Intermediate Hamiltonians for a potential that changes its power

In the continuum in three dimensions, H = −∇² + V(r) (ħ = 1, mass ½), with V(r) = 0.5r³/(1 + r). Bound the lowest level E with ℓ = 0 and with ℓ = 1, by splitting off a solvable harmonic Hamiltonian H₀ and projecting the rest on N functions. Errors, in brackets, are relative to the kinetic energy.

Bounds are rounded outwards (lower ones down, upper ones up). Errors come from the printed numbers; those marked "under" are worst cases, rounded up.

Write H = H₀ + W with W > 0. By Cauchy–Schwarz, W ≥ Σ|i⟩(B⁻¹)ᵢⱼ⟨j| for any N functions, where Bᵢⱼ = ⟨i|1/W|j⟩. Bazley takes H₀'s lowest eigenstates, so the levels are bounded below by those of an N×N matrix, but capped at the first level of H₀ that is left out. Ritz's upper bound uses ⟨i|W|j⟩ in place of B⁻¹. Integrals and eigenvalues are enclosed in interval arithmetic, and errors are measured from the middle of a validated node count's interval. The tables give that matrix's lowest eigenvalue, the cap, and the resulting bounds.

For ℓ = 0, 1.703800446 < E < 1.703800448, with a kinetic energy near 0.920, and the next level is between 4.233210 and 4.233211, with a kinetic energy near 2.25. The base potential 0.49r² − 6.17 leaves W = 6.17 − 0.49r² + 0.5r³/(1 + r). H₀'s levels begin −4.07, −1.27 and 1.53, and its first two reduced radial functions are r e^(−7r²/20) and (1 − 7r²/15)r e^(−7r²/20). In the first, ⟨1/W⟩ ≈ 0.1729207, whose inverse 5.78300 replaces ⟨W⟩ ≈ 5.79116. For N = 2, with normalized functions, B ≈ [[0.17292072345, −0.0065224280405], [−0.0065224280405, 0.18196084182]] and B⁻¹ ≈ [[5.790826358, 0.2075734968], [0.2075734968, 5.503128438]].
N | matrix's lowest | cap | lower | Ritz | lower, next level
1 | 1.71300 | −1.27 | −1.27 (323%) | 1.722 (2.0%) | −1.27 (245%)
2 | 1.70379155 | 1.53 | 1.530 (19%) | 1.703858 (0.0063%) | 1.53 (120%)
3 | 1.7037903 | 4.33 | 1.703790 (0.0011%) | 1.703816 (0.0017%) | 4.233189 (0.00096%)
4 | 1.70379548 | 7.13 | 1.7037954 (0.00055%) | 1.7038044 (0.00043%) | 4.233190 (0.00091%)
6 | 1.70379908 | 12.73 | 1.7037990 (0.00016%) | 1.70380100 (0.000060%) | 4.2332057 (0.00021%)
The cap sets the lower bound on E at N = 1 and 2.

Lowering the base to 0.49r² − 10 makes W more nearly constant, but lowers the caps. In its lowest state, ⟨1/W⟩ ≈ 0.103990, whose inverse 9.61631 replaces ⟨W⟩ ≈ 9.62116. For N = 2, with normalized functions, B ≈ [[0.10399004, −0.0023215158], [−0.0023215158, 0.10711774]] and B⁻¹ ≈ [[9.6209604, 0.20851086], [0.20851086, 9.3400408]].
N | matrix's lowest | cap | lower | Ritz | lower, next level
1 | 1.7163 | −5.1 | −5.10 (740%) | 1.722 (2.0%) | −5.10 (415%)
2 | 1.7038181 | −2.3 | −2.30 (435%) | 1.703858 (0.0063%) | −2.30 (290%)
3 | 1.7038004791 | 0.5 | 0.50 (131%) | 1.703816 (0.0017%) | 0.50 (166%)
4 | 1.70379906 | 3.3 | 1.7037990 (0.00016%) | 1.7038044 (0.00043%) | 3.30 (41%)
6 | 1.703799852 | 8.9 | 1.70379985 (0.000065%) | 1.70380100 (0.000060%) | 4.2332087 (under 0.0002%)
The cap sets the lower bound on E at N = 1, 2 and 3.
The lowered base gives the better lower bound on E at N = 4 and 6.

For ℓ = 1, 2.93015313 < E < 2.93015314, with a kinetic energy near 1.57, and the next level is between 5.510812 and 5.510813, with a kinetic energy near 2.92. With the base 0.49r² − 6.17, H₀'s levels begin −2.67, 0.13 and 2.93, and its first two reduced radial functions are r²e^(−7r²/20) and (1 − 7r²/25)r²e^(−7r²/20). In the first, ⟨1/W⟩ ≈ 0.178246, whose inverse 5.61022 replaces ⟨W⟩ ≈ 5.61981. For N = 2, with normalized functions, B ≈ [[0.1782462636, −0.007401556549], [−0.007401556549, 0.1861911433]] and B⁻¹ ≈ [[5.61949184, 0.223388642], [0.223388642, 5.37970500]].
N | matrix's lowest | cap | lower | Ritz | lower, next level
1 | 2.9402 | 0.13 | 0.13 (178%) | 2.950 (1.3%) | 0.13 (184%)
2 | 2.93014648 | 2.93 | 2.93000 (0.0098%) | 2.930188 (0.0022%) | 2.93 (88%)
3 | 2.93014648 | 5.73 | 2.9301464 (0.00043%) | 2.9301630 (0.00063%) | 5.510795 (0.00060%)
4 | 2.93015034 | 8.53 | 2.9301503 (0.00018%) | 2.9301554 (0.00014%) | 5.510796 (0.00057%)
6 | 2.930152528 | 14.13 | 2.93015252 (0.000039%) | 2.93015338 (0.000016%) | 5.5108093 (0.00011%)
The cap sets the lower bound on E at N = 1 and 2.

Lowering the base to 0.49r² − 10 makes W more nearly constant, but lowers the caps. In its lowest state, ⟨1/W⟩ ≈ 0.10588555, whose inverse 9.44416 replaces ⟨W⟩ ≈ 9.44981. For N = 2, with normalized functions, B ≈ [[0.1058855501, −0.002577543112], [−0.002577543112, 0.1085505926]] and B⁻¹ ≈ [[9.4496213, 0.22438207], [0.22438207, 9.2176222]].
N | matrix's lowest | cap | lower | Ritz | lower, next level
1 | 2.9442 | −3.7 | −3.70 (422%) | 2.950 (1.3%) | −3.70 (315%)
2 | 2.9301631 | −0.9 | −0.90 (244%) | 2.930188 (0.0022%) | −0.90 (220%)
3 | 2.9301532216 | 1.9 | 1.90 (66%) | 2.9301630 (0.00063%) | 1.90 (124%)
4 | 2.930152382 | 4.7 | 2.93015238 (0.000048%) | 2.9301554 (0.00014%) | 4.70 (28%)
The cap sets the lower bound on E at N = 1, 2 and 3.
The lowered base gives the better lower bound on E at N = 4.